Gap of a valence-bond solid of spins 2 and 1

An infinite chain repeats the sites A, B, C, D, of spins 2, 1, 1, 2. H = Σhᵢ has P(3) on AB, P(2) on BC, P(3) on CD and P(2) + 2P(3) + 3P(4) on DA, where P(J) projects two neighbours on total spin J. Bound the bulk gap Δ.

All bounds are rounded outwards (lower ones down, upper ones up). The percentage width comes from the printed bounds, as does the percentage after “at least”, which is rounded down.

The ground state Ω has n = 1, 1, 1, 3 spin-½ singlets on AB, BC, CD, DA, which caps J at 2, 1, 2, 1, and is unique by the AKLT argument. With x = Sᵢ·Sᵢ₊₁:
AB, CD: J = 1, 2, 3 has x = −3, −1, 2, so h = (x + 3)(x + 1)/15
BC: J = 0, 1, 2 has x = −2, −1, 1, so h = (x + 2)(x + 1)/6
DA: J = 0, 1, 2, 3, 4 has x = −6, −5, −3, 0, 4, so h = (x + 6)(x + 5)(3x² − 19x + 56)/840

Upper bounds. The single mode ΣuᵢSᵢᶻΩ is orthogonal to Ω. Sᵢᶻ raises a bond's total spin J by at most 1, so the bond costs K|uᵢ − uᵢ₊₁|², with K the product of the top J's probability, the mean squared matrix element and the first penalty. Correlations are ⟨SᵢᶻSⱼᶻ⟩ = (Sᵢ+1)(Sⱼ+1)/3 times −n/(n+2) for each bond between.
bond | J: probability | squared element | K | −n/(n+2)
AB | 1: 1/2, 2: 1/2 | 2 → 3: 14/45 | 7/45 | −1/3
BC | 0: 1/3, 1: 2/3 | 1 → 2: 5/18 | 5/27 | −1/3
CD | 1: 1/2, 2: 1/2 | 2 → 3: 14/45 | 7/45 | −1/3
DA | 0: 2/5, 1: 3/5 | 1 → 2: 7/6 | 7/10 | −3/5
For uᵢ = (−1)ⁱ a cell has energy 646/135 and squared norm 182/11, so Δ ≤ 0.290. Multiplying uᵢ by 2, 3, 3, 2 on A, B, C, D changes these to 1154/45 and 996/11, so Δ ≤ 0.284. Optimizing a plane wave that alters Ω's matrix-product tensors on 1, 2, 3, 4 sites (14, 48, 152, 698 parameters, 3 s) gives Δ ≤ 0.273, 0.2471, 0.24610, 0.24599 at a phase per cell of 0. On 3 sites, waves with Sᶻ = 0, 1, 2 give 0.24610, 0.24610, 0.617.

On three sites the penalized spins of the two bonds overlap by 6j symbols. The lowest sectors of h₁ + h₂ with several states in which both bonds can be penalized:
sites | total spin | bond spins | overlaps | least nonzero level
ABC | 2 | 3 × 2 | [[1/√15]] | 15E² − 30E + 14 = 0, E = (15 − √15)/15
ABC | 3 | 3 × 2 | [[√3/3]] | 3E² − 6E + 2 = 0, E = (3 − √3)/3
CDA | 1 | 3 × 2 | [[1/√15]] | 15E² − 30E + 14 = 0, E = (15 − √15)/15
CDA | 2 | 3 × 2,3 | [[√10/5,1/5]] | 25E³ − 100E² + 113E − 28 = 0, E = 0.3429
CDA | 3 | 3 × 2,3,4 | [[2√210/35,√30/10,1/√70]] | 70E³ − 490E² + 1097E − 773 = 0, E = 1.443
BCD has the same least levels as ABC.
DAB has the same least levels as CDA.
Over all sectors, listed or not, the nonzero levels are at least 0.4226 on ABC and BCD; 0.3429 on CDA and DAB. As H² ≥ Σ(hᵢ + hᵢ₊₁)² − Σhᵢ², and h² is at most its largest weight times h, H² ≥ γH holds with γ, set by DA, equal to 0.3429 + 0.3429 − 3, which is not positive.

Lower bounds. Let εₘ be the least nonzero level of m consecutive terms with open ends. Terms more than 1 apart commute, so their products are ≥ 0, and ‖h‖ ≤ 3. Squaring the block and adding its translates, as Knabe did, then gives Δ ≥ (mεₘ − 3)/(m − 1), which no length below makes positive. More flexibly, a semidefinite program makes Σᵢⱼhᵢhⱼ/(m − |i − j|) − γΣhᵢ/m + Y⊗1 − 1⊗Y ≥ 0 on the block, where Y acts on the excited states of m − 1 terms, within each total spin. Over all translates Y cancels and only distant products are missing, so H² ≥ γH and Δ ≥ γ.
m | largest matrix | εₘ ≥ | its total spin and sites | unknowns in Y | γ | seconds
2 | 3 | 0.3429 | 2, CDA | 6 | fails (≈ −0.25) | 0.04
3 | 9 | 0.2871 | 2, CDAB | 56 | 0.174 | 0.2
4 | 33 | 0.2803 | 2, BCDAB | 515 | 0.2420 | 0.6
5 | 135 | 0.2777 | 3, ABCDAB | 6024 | 0.24515 | 49
6 | 382 | 0.2724 | 2, CDABCDA | – | not run | 1

What mattered at m = 4. Each version of that inequality is limited by a worst block state (uncertified), whose products at distance 0, 1, … add up to about the best γ, in units of its energy. With Y = 0 it has 15, 35, 35, 15% of its energy on successive terms (averaged over degenerate states), whereas Y forces equal shares, on average over where the block starts.
version | % of its energy in the leading parts of h | products by distance | γ
Y = 0 | DA(2): 43, AB(3): 24, CD(3): 24, BC(2): 8, the rest: 1 | 1.0082, −1.0292, 0.1020, 0.0010 | 0.0820
no products beyond distance 1 | DA(2): 32, AB(3): 25, CD(3): 25, BC(2): 17, the rest: 1 | 1.0108, −0.9763 | 0.0344
full | DA(2): 34, AB(3): 25, CD(3): 25, BC(2): 16, the rest: <1 | 1.005, −0.855, 0.091, 0.002 | 0.2420

So 0.24515 ≤ Δ ≤ 0.24599, a width of 0.34% of the upper bound. The bound from the best explicit u above is too high by at least 15%.